Building the Kantorovich potential of three electrons on 13 sites of a kagome lattice

A finite lattice model has three electrons, at most one per site. Along two unit vectors at 60°, the sites are A (3,0), B (1,1), C (2,1), D (3,1), E (4,1), F (1,2), G (3,2), H (0,3), J (1,3), K (2,3), L (3,3), M (1,4), P (1,5):

     A
  B C D E
   F   G
  H J K L
     M
      P

The softened Coulomb pair energy 500/√(r² + 4) is rounded to w = 224, 189, 177, 151, 139, 125, 121, 112, 104 at squared distances r² = 1, 3, 4, 7, 9, 12, 13, 16, 19. The mean occupations are ρ = A 0.3, B 0.1, C 0.1, D 0.3, E 0.4, F 0.2, G 0.2, H 0.3, J 0.3, K 0.1, L 0.1, M 0.3, P 0.3. A plan is a mixture of configurations (lists of occupied sites) with these means, and V is the least mean repulsion of any plan. No quantum state with these occupations has less.

The pair energies are
    B   C   D   E   F   G   H   J   K   L   M   P
A 189 224 224 189 177 177 139 151 151 139 125 104
B     224 177 139 224 151 189 177 151 125 139 112
C         224 177 224 189 177 189 177 151 151 121
D             224 189 224 151 177 189 177 151 125
E                 151 224 125 151 177 189 139 121
F                     177 224 224 189 151 177 139
G                         151 189 224 224 177 151
H                             224 177 139 189 151
J                                 224 177 224 177
K                                     224 224 189
L                                         189 177
M                                             224

Given any potential u on the sites, call a configuration's repulsion minus its sum of u its net energy. If c is the lowest of the 286 net energies, averaging gives V ≥ c + Σ u_i ρ_i. Start from the Hartree potential Σ_{j≠i} w_ij ρ_j, rounded: u = A 440, B 476, C 534, D 497, E 428, F 514, G 525, H 449, J 506, K 555, L 500, M 471, P 401. The lowest is CKL, with c = 552 − 534 − 555 − 500 = −1037, so V ≥ −1037 + 1414.7 = 377.7.

If every lowest configuration has at most k electrons in a set S, but ρ(S) > k, raising u on S by δ gains δ(ρ(S) − k), until a fuller configuration ties. Each step scans many sets for an S with a large gain. It lists the configurations that are lowest, then one that ties with them soonest and its present net energy.
1. S = ADEHMP has ρ = 1.9 but gets none from CKL. CHL has 1 there, at 467 − 534 − 449 − 500 = −1016, so δ = 21. Now u = (461, 476, 534, 518, 449, 514, 525, 470, 506, 555, 500, 492, 422), c = −1037, V ≥ 417.6.
2. S = AEFHJMP has ρ = 2.1 but gets at most 1 from CHL, CKL. AHK has 2 there, at 467 − 461 − 470 − 555 = −1019, so δ = 18. Now u = (479, 476, 534, 518, 467, 532, 525, 488, 524, 555, 500, 510, 440), c = −1055, V ≥ 437.4.
3. S = ADEGJP has ρ = 1.8 but gets at most 1 from AHK, CHL. CGP has 2 there, at 461 − 534 − 525 − 440 = −1038, so δ = 17. Now u = (496, 476, 534, 535, 484, 532, 542, 488, 541, 555, 500, 510, 457), c = −1072, V ≥ 451.
4. S = DEHJM has ρ = 1.6 but gets at most 1 from AHK, CGP. CEM has 2 there, at 467 − 534 − 484 − 510 = −1061, so δ = 11. Now u = (496, 476, 534, 546, 495, 532, 542, 499, 552, 555, 500, 521, 457), c = −1083, V ≥ 457.6.
5. S = BEGHJP has ρ = 1.6 but gets 1 from AHK, CEM, DHK. DJP has 2 there, at 479 − 546 − 552 − 457 = −1076, so δ = 7. Now u = (496, 483, 534, 546, 502, 532, 549, 506, 559, 555, 500, 521, 464), c = −1090, V ≥ 461.8.
6. S = EFGHJL has ρ = 1.5 but gets 1 from AHK, CEM, DHK, DJP. AJL has 2 there, at 467 − 496 − 559 − 500 = −1088, so δ = 2. Now u = (496, 483, 534, 546, 504, 534, 551, 508, 561, 555, 502, 521, 464), c = −1092, V ≥ 462.8.
7. S = BEGHLP has ρ = 1.4 but gets 1 from AHK, AJL, CEM, DHK, DJP, EFM. BEM has 2 there, at 417 − 483 − 504 − 521 = −1091, so δ = 1. Now u = (496, 484, 534, 546, 505, 534, 552, 509, 561, 555, 503, 521, 465), c = −1093, V ≥ 463.2.
8. S = G has ρ = 0.2 but gets none from AHK, AJL, BEM, CEM, DHK, DHP, DJP, EFM, EFP. AGJ has 1 there, at 517 − 496 − 552 − 561 = −1092, so δ = 1. Now u = (496, 484, 534, 546, 505, 534, 553, 509, 561, 555, 503, 521, 465), c = −1093, V ≥ 463.4.

The lowest configurations can now be mixed into ρ, and such a plan attains the bound:
probability | configuration | repulsion | sum of u
0.2 | AGJ | 177 + 151 + 189 = 517 | 1610
0.2 | DHP | 151 + 125 + 151 = 427 | 1520
0.1 | AJL | 151 + 139 + 177 = 467 | 1560
0.1 | BEM | 139 + 139 + 139 = 417 | 1510
0.1 | CEM | 177 + 151 + 139 = 467 | 1560
0.1 | DHK | 151 + 189 + 177 = 517 | 1610
0.1 | EFM | 151 + 139 + 177 = 467 | 1560
0.1 | EFP | 151 + 121 + 139 = 411 | 1504
Hence V = 0.2·517 + 0.2·427 + 0.1·467 + 0.1·417 + 0.1·467 + 0.1·517 + 0.1·467 + 0.1·411 = 463.4, which is 243.69 below the mean field, Σ_{i<j} w_ij ρ_i ρ_j = 707.09. Relative to that 243.69, the gap was 35% initially, 11% after step 2, 2.4% after step 4, 0.25% after step 6 and 0.082% after step 7.

Since c doesn't depend on ρ, the same u is a tangent bound for every other density:
charge moved | tangent bound | exact | an optimal plan
0.1 from P to C | 463.4 + 0.1·69 = 470.3 | 471.6 | 0.2 CEM + 0.1 AGH + 0.1 AGJ + 0.1 AJL + 0.1 BEJ + 0.1 DFP + 0.1 DHK + 0.1 DHP + 0.1 EFM
0.2 from E to L | 463.4 − 0.2·2 = 463 | 463.4 | 0.3 AJL + 0.2 DHP + 0.1 BGM + 0.1 CGM + 0.1 DHK + 0.1 EFM + 0.1 EFP
0.2 from J to P | 463.4 − 0.2·96 = 444.2 | 445.4 | 0.2 AGM + 0.2 DHP + 0.2 EFP + 0.1 AJL + 0.1 BEM + 0.1 CEP + 0.1 DHK
0.3 from D to C | 463.4 − 0.3·12 = 459.8 | 464.4 | 0.2 AJP + 0.1 AHK + 0.1 BEJ + 0.1 CEM + 0.1 CGH + 0.1 CGM + 0.1 CHL + 0.1 EFM + 0.1 EFP